Can HeH₂³⁺ as a bent triatomic hold together at any size?

Nuclei 1–3, of charges 1, 2, 1, are fixed in the xy plane with R₁₂ = a, R₂₃ = 1.5a and an angle of 75° at 2, which the x axis bisects. An electron in ℝ³, at distances r₁, r₂, r₃ from them, has H = −½Δ − 1/r₁ − 2/r₂ − 1/r₃ in atomic units. Does its ground energy E(a), plus the nuclear repulsion, ever fall below He⁺'s −2? If the charges are multiplied by t, below which t* does some size fall under the scaled atom's −2t²?

Bounds are rounded outwards (lower ones down, upper ones up), with coefficients of −1/a² rounded up and sizes after "up to" rounded down. The gap comes from the printed bounds.

The point group is Cs, and no two sites are equivalent. The repulsion is u/a with u = 2/1 + 2/1.5 + 1/1.57, which with exact distances is between 3.96 and 3.97. So HeH₂³⁺ can be bound only where B = a(−2 − E) exceeds u.

Large a. For any vector field F, ‖∇ψ + Fψ‖² ≥ 0 shows that E is above the least value of W = potential + ½div F − ½F². Take F radial, of size Z(1 − r²/(0.5a)²), within 0.5a of each nucleus Z, and zero elsewhere. There the other charges Z′, at distances xa, attract by at most Φ/a + Gr/a², with Φ = Σ Z′/x and G = Σ Z′/(x(x − 0.5)). So W ≥ −Z²/2 − Φ/a − Gr/a² + (Z²r²/2 − 2Zr)/(0.5a)². Minimizing over r leaves −Z²/2 − Φ/a − (2 + 0.25G/Z)²/(0.5a²). Outside, W is harmonic, and it jumps up on leaving a sphere, so it is no lower. With exact distances and Φ and G rounded up, E is above the least of these:
site 1: Φ = 2/1 + 1/1.57 ≈ 2.64 and G = 2/(1×0.5) + 1/(1.57×1.07) ≈ 4.6, giving −0.5 − 2.64/a − 19.9/a²;
site 2: Φ = 1/1 + 1/1.5 ≈ 1.67 and G = 1/(1×0.5) + 1/(1.5×1) ≈ 2.67, giving −2 − 1.67/a − 10.9/a²;
site 3: Φ = 2/1.5 + 1/1.57 ≈ 1.97 and G = 2/(1.5×1) + 1/(1.57×1.07) ≈ 1.93, giving −0.5 − 1.97/a − 12.4/a².

Small a. E rises with a (Lieb–Simon) from the united atom's −8, so B ≤ u up to a = 3.96/6 ≥ 0.66. Birman–Schwinger floors carry that on. They keep 6 shells of Sturmians a site, and overstate the attraction by giving all later shells the next one's strength, 1/7:
E(0.66) ≥ −4.49 covers a ≤ 3.96/2.49, so up to 1.5.
E(1.5) ≥ −3.19 covers a ≤ 3.96/1.19, so up to 3.3.
E(3.3) ≥ −2.68 covers a ≤ 3.96/0.68, so up to 5.8.
From 5.8 on, the large-a formula gives B ≤ 3.6 ≤ 3.96. So no size of this HeH₂³⁺ is bound. With 1, 2, 3 and 4 shells the steps only get to 1.5, 2.5, 3.5 and 4.4. It takes 3 steps with 6 shells (0.1 s) and 3 steps with 8 shells (0.4 s).

Charges times t, at size a/t, have t² times the energy and t³ times the repulsion, so t* = sup B/u. (Below it the cluster beats one atom and bare nuclei, though it may still break up in other ways.) The floors below use 12 shells, or where starred Neumann bracketing with a sphere around each nucleus. Between rows E rises, and a²E lies above its chord, being a minimum of functions linear in a. That gives a ceiling on B throughout the stretch from the row before. The last column, from Gaussians, is uncertified.
a | E ≥ | B ≤ | B ≤, throughout | B ≈
0.25 | −6.331 | 1.09 | 1.50 | 1.08
0.5 | −5.024 | 1.52 | 1.52 | 1.51
0.75 | −4.238 | 1.68 | 1.69 | 1.68
1 | −3.734 | 1.74 | 1.75 | 1.73
1.25 | −3.394 | 1.75 | 1.77 | 1.74
1.5 | −3.158 | 1.74 | 1.77 | 1.73
2 | −2.862 | 1.73 | 1.81 | 1.70
2.5 | −2.693 | 1.74 | 1.79 | 1.68
3 | −2.586 | 1.76 | 1.80 | 1.68
4 | −2.462 | 1.85 | 1.96 | 1.67
5 | −2.397 | 1.99 | 2.05 | 1.67
6 | −2.361 | 2.17 | 2.20 | 1.67
7.5 | −2.335 | 2.52 | 2.56 | 1.67
10 | −2.235* | 2.35 | 2.79 | 1.67
Beyond 10, the large-a formula gives B ≤ 2.76. At a = 1.25 a Sturmian trial function has E ≤ −3.381, so B reaches 1.72. The ceiling 2.79 comes from 7.5 ≤ a ≤ 10, where B is really about 1.67, so most of the slack there is in the floors. So 1.72/3.97 ≤ t* ≤ 2.79/3.96, or t* is in [0.433, 0.705], a gap of 63% of the lower end.